Ground-state bootstrap of a loop of three Josephson junctions

Superconducting islands 1 and 2 and the ground, 0, are joined by the junctions 1–0, 1–2 (flux phase π/2) and 2–0 (area 0.5). A junction of the default area, 1, has capacitance C and Josephson energy 4, in units of e²/2C. H = 4nᵀc⁻¹n + V, where c is the capacitance matrix in units of C, nⱼ = −i ∂/∂φⱼ counts Cooper pairs, with no cut-off, and
  V = −4 cos φ₁ − 2 cos φ₂ + 4 sin(φ₁ − φ₂).
Bound the ground energy E₀ on both sides.

Bounds, including derived ones, are rounded outwards (lower ones down, upper ones up). Gaps and growth factors come from the printed numbers.

Here c = [2, −1; −1, 1.5], so the charging energy is 3n₁² + 4n₁n₂ + 4n₂². For an angle θ, write i[H, θ] = 2κm with [θ, m] = i, and V′ = i[m, V]. The stationarity of m sin tθ is the recursion 2κt⟨m cos tθ m⟩ = ⟨V′ sin tθ⟩ − ½κt³⟨cos tθ⟩. For instance, at t = 1:
  θ = φ₁: κ = 3, m = (3n₁ + 2n₂)/3, V′ = (12 sin φ₁ + 4 sin φ₂ + 4 cos(φ₁ − φ₂))/3
    ⟨m cos θ m⟩ = (12 − 9⟨cos φ₁⟩ + 4⟨sin φ₂⟩ − 12⟨cos 2φ₁⟩ − 4⟨cos(φ₁ + φ₂)⟩ + 4⟨cos(φ₁ − φ₂)⟩ + 4⟨sin(2φ₁ − φ₂)⟩)/36
  θ = φ₁ − φ₂: κ = 3, m = (n₁ − 2n₂)/3, V′ = (4 sin φ₁ − 4 sin φ₂ + 12 cos(φ₁ − φ₂))/3
    ⟨m cos θ m⟩ = (4⟨cos φ₁⟩ + 4⟨cos φ₂⟩ − 9⟨cos(φ₁ − φ₂)⟩ − 4⟨cos(2φ₁ − φ₂)⟩ − 4⟨cos(φ₁ − 2φ₂)⟩ + 12⟨sin(2φ₁ − 2φ₂)⟩)/36
  θ = φ₂: κ = 4, m = 0.5n₁ + n₂, V′ = 2 sin φ₁ + 2 sin φ₂ − 2 cos(φ₁ − φ₂)
    ⟨m cos θ m⟩ = 0.125 − 0.125⟨sin φ₁⟩ − 0.25⟨cos φ₂⟩ − 0.125⟨cos(φ₁ + φ₂)⟩ + 0.125⟨cos(φ₁ − φ₂)⟩ − 0.125⟨cos 2φ₂⟩ + 0.125⟨sin(φ₁ − 2φ₂)⟩

For a real periodic F, H is the local energy ε = (H exp F)/exp F plus a positive form in the operators ∂ⱼ − ∂ⱼF. Take
  F = 0.6 cos φ₁ + 0.3 cos φ₂ − 0.6 sin(φ₁ − φ₂)
  ∂₁F = −0.6 sin φ₁ − 0.6 cos(φ₁ − φ₂)
  ∂₂F = −0.3 sin φ₂ + 0.6 cos(φ₁ − φ₂)
  ε = −1.26 − 2.2 cos φ₁ + 0.36 sin φ₁ − 0.8 cos φ₂ − 0.36 sin φ₂ + 0.54 cos 2φ₁ + 0.36 cos(φ₁ + φ₂) − 0.36 cos(φ₁ − φ₂) + 2.2 sin(φ₁ − φ₂) + 0.18 cos 2φ₂ − 0.36 sin(2φ₁ − φ₂) − 0.36 sin(φ₁ − 2φ₂) − 0.54 cos(2φ₁ − 2φ₂)
A sum of squares proves ε ≥ −4.94, so E₀ ≥ −4.94. With more harmonics,
  F = 0.78 cos φ₁ + 0.27 cos φ₂ − 0.04 cos 2φ₁ − 0.78 sin(φ₁ − φ₂) + 0.04 cos(2φ₁ − 2φ₂)
  ε = −1.9902 − 1.4728 cos φ₁ + 0.4212 sin φ₁ − 0.92 cos φ₂ − 0.6084 sin φ₂ + 0.4326 cos 2φ₁ + 0.4212 cos(φ₁ + φ₂) + 0.0624 sin(φ₁ + φ₂) − 0.4212 cos(φ₁ − φ₂) + 1.4728 sin(φ₁ − φ₂) + 0.1522 cos 2φ₂ − 0.1872 cos 3φ₁ − 0.0432 cos(2φ₁ + φ₂) − 0.6084 sin(2φ₁ − φ₂) − 0.0624 cos(φ₁ − 2φ₂) − 0.4212 sin(φ₁ − 2φ₂) + 0.0096 cos 4φ₁ + 0.0624 sin(3φ₁ − φ₂) − 0.4326 cos(2φ₁ − 2φ₂) + 0.0624 cos(3φ₁ − 2φ₂) + 0.0432 cos(2φ₁ − 3φ₂) − 0.0064 cos(4φ₁ − 2φ₂) − 0.1872 sin(3φ₁ − 3φ₂) + 0.0096 cos(4φ₁ − 4φ₂)
Now ε ≥ −4.6, so E₀ ≥ −4.6.

At level L, an operator O combines products of up to L of V's exponentials, and of up to L − 1 with one nⱼ. Every state has ⟨O†O⟩ ≥ 0, and the ground state is stationary and has ⟨O†[H, O]⟩ ≥ 0 too. The least and greatest ⟨H⟩ that they allow bound E₀, by exactly checked semidefinite duals. The gap is from the lower bound to the best trial energy, relative to the energy gained from V, −E₀ ≈ 4.02.

L | operators | lower, from ⟨O†O⟩ alone | lower | upper | gap | seconds
1 | 9 | −4.61 | −4.45 | none | 0.11 | 0.05
2 | 33 | −4.078 | −4.0320 | −2.72 | 0.0020 | 0.7

Trial states give E₀ ≤ −3.13 (a product state) and E₀ ≤ −4.0239 (all |nⱼ| ≤ 15). With constraints left out at level 2:

restriction | lower | distance from the best trial energy grows by
only multiples of one term's angle | −4.039 | ×1.9
no product of two exponentials | −4.105 | ×10
no new operator uses φ₁ | −4.086 | ×7.7
no new operator uses φ₁ − φ₂ | −4.086 | ×7.7
no new operator uses φ₂ | −4.047 | ×2.9

The constraints bound other means too. The last two columns are uncertified.

mean of | certified at level 2, with ⟨H⟩ ≤ the trial energy | an optimum of ⟨O†O⟩ ≥ 0 at level 1 | product state
cos φ₁ | [0.655, 0.676] | 0.67 | 0.71
sin(φ₁ − φ₂) | [−0.676, −0.655] | −0.67 | −0.40
cos φ₂ | [0.381, 0.397] | 0.40 | 0.44
n₁² | [0.540, 0.576] | 0.43 | 0.42
n₁n₂ | [−0.293, −0.265] | −0.22 | 0 within 10⁻⁴
cos(φ₁ − φ₂) | [0.223, 0.235] | 0.24 | 0.22
n₂² | [0.363, 0.399] | 0.29 | 0.24

With a flux phase of 0 on junction 1–2 instead, level 2 and a trial state put E₀ in [−4.809, −4.796], lower by at least 0.764. With a flux phase of π on junction 1–2 instead, level 2 and a trial state put E₀ in [−2.8029, −2.8002], higher by at least 1.22. Second-order perturbation theory gives −5.83, which is provably too low. The harmonic approximation min V + ½Σω, with min V ≈ −8.807 and ω ≈ 5.08, 5.46, gives −3.537, which is provably too high.